Bounds on the magnetization curve of the spin-1/2 Heisenberg antiferromagnet on a bond-depleted square lattice, J = (1, 2/3, 1, 3/4)

Spins 1/2 sit on an infinite square lattice with 3/10 of its bonds removed. Its 2D cell has five sites (A1, A2, B1, B2, C), and A1(1,0) is A1 shifted by (1,0) cells. Each cell's seven bonds form four symmetry classes:
class 1, J₁ = 1: A1–A1(1,0), A2–A2(1,0) (making chains)
class 2, J₂ = 2/3: A1–B1, A2–B2(0,1) (making dimers)
class 3, J₃ = 1: A1–C, A2–C (making three-site paths)
class 4, J₄ = 3/4: B1–B2 (making dimers)
H = Σ J Sᵢ·Sⱼ − h Σ Sᶻᵢ counts each bond once, with ħ = 1. Bound the ground-state energy per site e at every h ≥ 0, and the field h* at which all spins become polarized.

Decimal bounds and ranges are rounded outwards (lower ends down, upper ends up). Gaps and the trial energy's size come from the rounded bounds.

Let c₁, c₂, c₃, c₄ be the mean of ⟨S·S⟩ over each class, and m that of ⟨Sᶻ⟩, which by site letter is m = (2/5)m(A) + (2/5)m(B) + (1/5)m(C). Then e = (2/5)c₁ + (4/15)c₂ + (2/5)c₃ + (3/20)c₄ − hm. A piece with total spin T has Tᶻ ≤ T, so any rising line under its levels, plotted against T, is an operator inequality in Tᶻ. Averaged over the piece's symmetry copies, it holds for these means in any state. S₁, S₂, … are a piece's spins as listed, and a sum of spins shares its letter with its quantum number.

The bond A1–A1(1,0) has levels −3/4, 1/4 at T = 0, 1, so c₁ ≥ max[−3/4, 2m(A) − 3/4].
The bond A1–B1 likewise gives c₂ ≥ max[−3/4, m(A) + m(B) − 3/4].
The bond A1–C likewise gives c₃ ≥ max[−3/4, m(A) + m(C) − 3/4].
The bond B1–B2 likewise gives c₄ ≥ max[−3/4, 2m(B) − 3/4].
(a) On the four-arm star {A1, B1, C, A1(1,0), A1(−1,0)}, K = S₂+S₃+S₄+S₅ and T = S₁+K give S₁·K = (1/2)T(T+1) − (1/2)K(K+1) − 3/8. Its lowest level for each T is −1, −3/2, 1 at T = 1/2, 3/2, 5/2, and Tᶻ averages to 3m(A) + m(B) + m(C). So
  2c₁ + c₂ + c₃ ≥ max[−3/2, (15/2)m(A) + (5/2)m(B) + (5/2)m(C) − 21/4].
(b) On the two-arm star {A1, B1, C}, K = S₂+S₃ and T = S₁+K give S₁·K = (1/2)T(T+1) − (1/2)K(K+1) − 3/8. Its lowest level for each T is −1, 1/2 at T = 1/2, 3/2, and Tᶻ averages to m(A) + m(B) + m(C). So
  c₂ + c₃ ≥ max[−1, (3/2)m(A) + (3/2)m(B) + (3/2)m(C) − 7/4].
(c) On the three-arm star {A1, C, A1(1,0), A1(−1,0)}, K = S₂+S₃+S₄ and T = S₁+K give S₁·K = (1/2)T(T+1) − (1/2)K(K+1) − 3/8. Its lowest level for each T is −3/4, −5/4, 3/4 at T = 0, 1, 2, and Tᶻ averages to 3m(A) + m(C). So
  2c₁ + c₃ ≥ max[−5/4, 6m(A) + 2m(C) − 13/4].

Minimizing e under these, with c₁ ≤ 1/4, c₂ ≤ 1/4, c₃ ≤ 1/4, c₄ ≤ 1/4, |m(A)| ≤ 1/2, |m(B)| ≤ 1/2 and |m(C)| ≤ 1/2, gives a broken line:
h | optimal c₁, c₂, c₃, c₄ | optimal m(A), m(B), m(C) | e ≥
0 to 2/3 | −1/4, −1/4, −3/4, −3/4 | 1/4, 0, −1/4 | −139/240 − (1/20)h
2/3 to 5/6 | −1/4, −1/2, −1/2, −3/4 | 1/4, 0, 0 | −131/240 − (1/10)h
5/6 to 11/10 | −1/4, −1/4, −3/4, −1/4 | 1/4, 1/4, −1/4 | −121/240 − (3/20)h
11/10 to 43/27 | −13/28, −1/4, −9/28, −1/28 | 1/7, 5/14, 2/7 | −649/1680 − (9/35)h
43/27 to 20/9 | −5/12, −1/12, −5/12, 1/4 | 1/6, 1/2, 1/6 | −229/720 − (3/10)h
20/9 to 10/3 | −11/20, 1/20, −3/20, 1/4 | 1/10, 1/2, 1/2 | −11/48 − (17/50)h
above 10/3 | 1/4, 1/4, 1/4, 1/4 | 1/2, 1/2, 1/2 | 73/240 − (1/2)h
As e is concave in h, and its slope is at least −1/2, only the corners need proof, each by a positive combination of the inequalities. For example:
  h = 0: e = (2/15)c₃ + (3/20)c₄ + (1/5)(2c₁ + c₂ + c₃) + (1/15)(c₂ + c₃) ≥ −1/10 − 9/80 − 3/10 − 1/15 = −139/240
  h = 11/10: e = (1/25)(c₁ − 2m(A)) + (7/50)(c₂ − m(A) − m(B)) + (11/50)(c₃ − m(A) − m(C)) + (3/20)(c₄ − 2m(B)) + (19/150)(2c₁ + c₂ + c₃) + (4/75)(2c₁ + c₃) ≥ −3/100 − 21/200 − 33/200 − 9/80 − 19/100 − 1/15 = −803/1200
  h = 10/3: e = (19/30)(−m(B)) + (2/15)(−m(C)) + (2/5)(c₁ − 2m(A)) + (2/15)(c₃ − m(A) − m(C)) + (3/20)(c₄ − 2m(B)) + (2/15)(2c₂ + 2c₃ − 3m(A) − 3m(B) − 3m(C)) ≥ −19/60 − 1/15 − 3/10 − 1/10 − 9/80 − 7/15 = −109/80

Trial states give upper bounds. In the cone state the spins have azimuth 0° at A1, 0° at A2, 180° at B1, 0° at B2, 180° at C, advancing by 180° and 180° per cell along the axes, and one polar angle θ. So e ≤ −(73/240) sin²θ + (73/240) cos²θ − (1/2)h cos θ, which is least at cos θ = (30/73)h, up to 1.
State 1 has all spins up: c₁ = 1/4, c₂ = 1/4, c₃ = 1/4, c₄ = 1/4 and m = 1/2, so e ≤ 73/240 − (1/2)h.

The pieces are added one at a time below. Gaps are relative to 0.304, the size of the trial energy at h = 0. The last column is what the inequalities allow once e is at most the trial energy, before that is rounded.
h | e ≥ from bonds | with (a) | with (b) | with (c) | e ≤ | gap | m over its saturated value
0 | −0.913 | −0.613 | −0.580 | −0.580 | −0.304 (cone) | 91% | ≤ 0.62
0.5 | −0.913 | −0.623 | −0.605 | −0.605 | −0.329 (cone) | 91% | ≤ 0.73
1 | −0.913 | −0.656 | −0.656 | −0.655 | −0.406 (cone) | 82% | ≤ 0.82
1.5 | −0.930 | −0.807 | −0.792 | −0.773 | −0.535 (cone) | 78% | ≤ 0.91
2 | −1.030 | −0.974 | −0.939 | −0.919 | −0.715 (cone) | 67% | 0.15 to 0.98
2.5 | −1.180 | −1.141 | −1.098 | −1.080 | −0.945 (state 1) | 44% | 0.39 to 1.00
3 | −1.330 | −1.307 | −1.257 | −1.250 | −1.195 (state 1) | 18% | 0.56 to 1.00

Above h = 10/3 the lower bound equals the polarized state's energy, so h* ≤ 10/3. The cone is lower than that state up to h = 73/30. Small tilts εu, with u = 6, 6, −1, 1, −3 on A1, A2, B1, B2, C and reversed with each step along the first or second axis, do better. As Σ(uᵢ − uⱼ)² is 288, 98, 162 and 4 by class, they change a cell's energy by ε²/2 times hΣSᵢuᵢ² − ΣJSᵢSⱼ(uᵢ − uⱼ)² = (83/2)h − 1555/12, which is negative for h < 1555/498. So 3.122 ≤ h* ≤ 3.334.